Orientation of (trifluoromethyl)silane in 6 kV/cm and 80 GW/cm²

Treat (trifluoromethyl)silane (SMILES FC(F)(F)[SiH3]) as a rigid symmetric top with B = 2.916 GHz. A static field of 6 kV/cm acts on its dipole of 2.25 D, and a nonresonant laser of 80 GW/cm², polarized along that field, acts on its polarizability anisotropy of 0.69 Å³ (B3LYP/def2-SVPD). The coupling is 0.5034 GHz per D·kV/cm and 0.3163 GHz per Å³·GW/cm². In units of B, rounded, with constants dropped and nuclear spin ignored,

H = J² − 2.33 cos θ − 5.99 cos²θ,

where θ is the angle between axis and field. The angular momentum J has projection M = 0 on the field and K = 1 on the axis. Bound the lowest energy E in this sector, and its ⟨cos θ⟩. All claims are about this model, not about experiment.

Bounds, including derived ones and the tabulated min U and max U, are rounded outwards (lower ones down, upper ones up). Slacks come from the printed numbers.

Put c = cos θ and write the state's θ dependence as (1 − c²)^(1/2)f(c). Then H takes f to −(1 − c²)f″ + 4cf′ + (2 − 2.33c − 5.99c²)f. Dropping the derivatives gives E ≥ −6.32, from c = 1. The field-free state f = 1 has ⟨c⟩ = 0 and ⟨c²⟩ = 0.2, so E ≤ 0.8020.

For f = exp(∫W dc) the local energy is

U = 2 − 2.33c − 5.99c² + 4cW − (1 − c²)(W′ + W²),

and Barta's inequalities put E between its least and greatest values on [−1, 1]. The least is concave in W, so finding a good polynomial W is a convex problem.

W = 0.6 gives U = 1.64 + 0.07c − 5.63c², with minima −4.06 at c = −1 and −3.92 at c = 1.

W = 0.72 + 1.1c gives U = 0.3816 − 1.034c − 1.1816c² + 1.584c³ + 1.21c⁴, with minima −0.140 at c = −1 and −0.171 at c = 0.56.

W = 0.8565 + 1.115c − 0.3646c² gives U ≈ 0.15141 − 0.0848c − 0.30007c² + 0.53545c³ + 0.48573c⁴ − 0.81306c⁵ + 0.13293c⁶, with minima 0.1072 at c = −0.55, 0.1073 at c = 0.46 and 0.1076 at c = 1.

In the table, Ritz's upper bound uses a polynomial f of one degree more than W. Degree 25 gives E ≤ 0.12864358, which is 0.673 below the field-free state's energy. Slack is the distance from min U up to that bound, relative to 0.673. The moments are those of the dual optimum, an uncertified distribution on the lowest points of U.

degree of W | min U | slack | max U | Ritz | ⟨c⟩ | ⟨c²⟩ | time
0 | −4.1 | 628% | 1.7 | 0.44 | 0.000 | 1.000 | 30 ms
1 | −0.18 | 46% | 0.96 | 0.162 | 0.412 | 0.386 | 50 ms
2 | 0.107 | 3.2% | 0.84 | 0.1324 | 0.369 | 0.328 | 80 ms
3 | 0.109 | 2.9% | 1.3 | 0.12880 | 0.353 | 0.327 | 100 ms
5 | 0.1272 | 0.21% | 0.163 | 0.12864374 | 0.368 | 0.320 | 100 ms
7 | 0.128606 | 0.0056% | 0.1366 | 0.12864358 | 0.371 | 0.319 | 200 ms
10 | 0.1286406 | 0.00044% | 0.12890 | 0.12864358 | 0.371 | 0.319 | 300 ms

The state of degree 25 has ⟨c⟩ = 0.371 and ⟨c²⟩ = 0.319. Altogether 0.1286406 ≤ E ≤ 0.12864358, or about 0.3751 GHz for (trifluoromethyl)silane. Ritz's bound is at least as close as Barta's in every row. The constant W = 2.33/4 would make U flat, and the bound exact, if the cos²θ coupling were W² ≈ 0.339 in place of 5.99.

E is concave in the coupling x = 2.33 of cos θ, with slope −⟨cos θ⟩. Lower bounds on either side (each from its own W), with the Ritz bound at x (rounded up), therefore enclose the slope. W of degree 0 gives E ≥ −5 at x = −7.67 and E ≥ −6 at 12.33, so (−5 − 1)/10 ≤ ⟨cos θ⟩ ≤ (1 + 6)/10, or −0.6 ≤ ⟨cos θ⟩ ≤ 0.7. W of degree 1 gives E ≥ 0.3 at x = −0.67 and E ≥ −1.6 at 5.33, so (0.3 − 0.2)/3 ≤ ⟨cos θ⟩ ≤ (0.2 + 1.6)/3, or 0.03 ≤ ⟨cos θ⟩ ≤ 0.60. W of degree 10 gives E ≥ 0.13234 at x = 2.32 and E ≥ 0.12493 at 2.34, so (0.13234 − 0.128644)/0.01 ≤ ⟨cos θ⟩ ≤ (0.128644 − 0.12493)/0.01, or 0.3696 ≤ ⟨cos θ⟩ ≤ 0.3714. The mean dipole of (trifluoromethyl)silane along the field is between 0.8316 and 0.8357 D.

Gaps and ratios use the printed bounds unless stated. Intermediate decimals and uncertified values are each rounded from full precision. The final lower bound is the table's at degree 10.